A two-electron CdSe quantum dot in a magnetic field

Two electrons move in a continuous plane with ħω₀ = 0.5 meV of parabolic confinement and a perpendicular field of 0.9 T. CdSe is modelled by one band with m* = 0.13, dielectric constant 9.5 and |g*| = 0.7, taking 1 hartree = 27211.4 meV and μ_B = 0.057884 meV/T as exact. Is the ground state a singlet or a triplet?

Bounds on ε, on energies and on the fields at which levels change order are rounded outwards (lower ones down, upper ones up). Percentages come from the printed bounds.

In meV, ½ħω_c = 0.057884 × 0.9/0.13 = 0.400735, ħω = √(0.5² + 0.400735²) = 0.640772, and the effective hartree is 27211.4 × 0.13/9.5² = 39.1965. So the relative motion is p² + r²/4 + λ/r with λ = √(39.1965/0.640772) = 7.82117. If λ/r raises its lowest level of angular momentum m by ε, the energy is 0.640772(2 + m + ε) − 0.400735m, less 0.7 × 0.057884 × 0.9 = 0.036467 for the triplets of odd m. Only m ≥ 0 can win.

In the free state, Bazley gives ε ≥ min(λ/⟨r⟩, 2), and first order ε ≤ λ⟨r⟩/(2m + 1). The tangent 1/r ≥ 3/2a − r²/2a³ leaves an oscillator.
m | ⟨r⟩ | Bazley | a | tangent | first order
0 | √(π/2) | 2.000 | 2.6 | 4.5122 + 1(√0.1100 − 1), so 3.843 | 9.803
1 | (3/2)√(π/2) | 2.000 | 2.8 | 4.1899 + 2(√0.2874 − 1), so 3.262 | 4.902
2 | (15/8)√(π/2) | 2.000 | 3 | 3.9106 + 3(√0.4207 − 1), so 2.856 | 3.676
3 | (35/16)√(π/2) | 2.000 | 3.3 | 3.55508 + 4(√0.56473 − 1), so 2.561 | 3.064
4 | (315/128)√(π/2) | 2.000 | 3.5 | 3.3519 + 5(√0.6352 − 1), so 2.336 | 2.681

Now let f be that state times n powers of r. Rayleigh–Ritz gives upper bounds, and the inner projection λ/r ≥ λ|g⟩⟨g|r|g⟩⁻¹⟨g|, on the functions g = (free Hamiltonian − energy)f, gives lower ones.
m | at λ = 0 | simple bounds | n = 8
0 | 1.282 | [3.744, 7.564] | [4.19488, 4.19489]
1 | 1.485 | [3.575, 4.627] | [3.86759, 3.86760]
2 | 1.762 | [3.591, 4.118] | [3.78940, 3.78941]
3 | 1.965 | [3.606, 3.929] | [3.74798, 3.74799]
4 | 2.242 | [3.738, 3.960] | [3.84612, 3.84613]
The tangent at a = 3.8 puts m = 5 above 3.829 even with the Zeeman term, and rises by about 0.14 for each further m. So the ground state is the m = 3 triplet, with the m = 2 singlet 0.04141 to 0.04143 meV higher. Of the listed m, the simple bounds would leave m = 0, 1, 2, 3 and 4 open.

The first five m have these energies at other fields, where a higher m may lie lower.
B (T) | ħω | λ | m = 0 | m = 1 | m = 2 | m = 3 | m = 4
0 | √(0.25 + 0²) = 0.5000 | 8.854 | [3.475, 3.476] | [3.554, 3.555] | [3.763, 3.764] | [4.057, 4.058] | [4.405, 4.406]
0.225 | √(0.25 + 0.10018²) = 0.50994 | 8.767 | [3.528, 3.529] | [3.499, 3.500] | [3.622, 3.623] | [3.814, 3.815] | [4.079, 4.080]
0.45 | √(0.25 + 0.2004²) = 0.5387 | 8.530 | [3.677, 3.678] | [3.545, 3.546] | [3.593, 3.594] | [3.696, 3.697] | [3.893, 3.894]
1.35 | √(0.25 + 0.6011²) = 0.7819 | 7.080 | [4.882, 4.883] | [4.370, 4.371] | [4.191, 4.192] | [4.036, 4.037] | [4.069, 4.070]
1.8 | √(0.25 + 0.801471²) = 0.944646 | 6.442 | [5.644, 5.645] | [4.955, 4.956] | [4.692, 4.693] | [4.443, 4.444] | [4.431, 4.432]
2.7 | √(0.25 + 1.202²) = 1.302 | 5.487 | [7.233, 7.234] | [6.207, 6.208] | [5.807, 5.808] | [5.402, 5.403] | [5.334, 5.335]

These selected pairs of levels provably change order:
m | n | between (T) | width/upper end | time
0 and 1 | 2 | not resolved | – | –
0 and 1 | 3 | not resolved | – | –
0 and 1 | 4 | 0.1589 and 0.1675 | 5.1% | 0.28 s
0 and 1 | 6 | 0.16428 and 0.16429 | 0.0061% | 0.18 s
1 and 3 | 8 | 0.68657 and 0.68658 | 0.0015% | 0.24 s
1 and 2 | 8 | 0.60742 and 0.60743 | 0.0016% | 0.25 s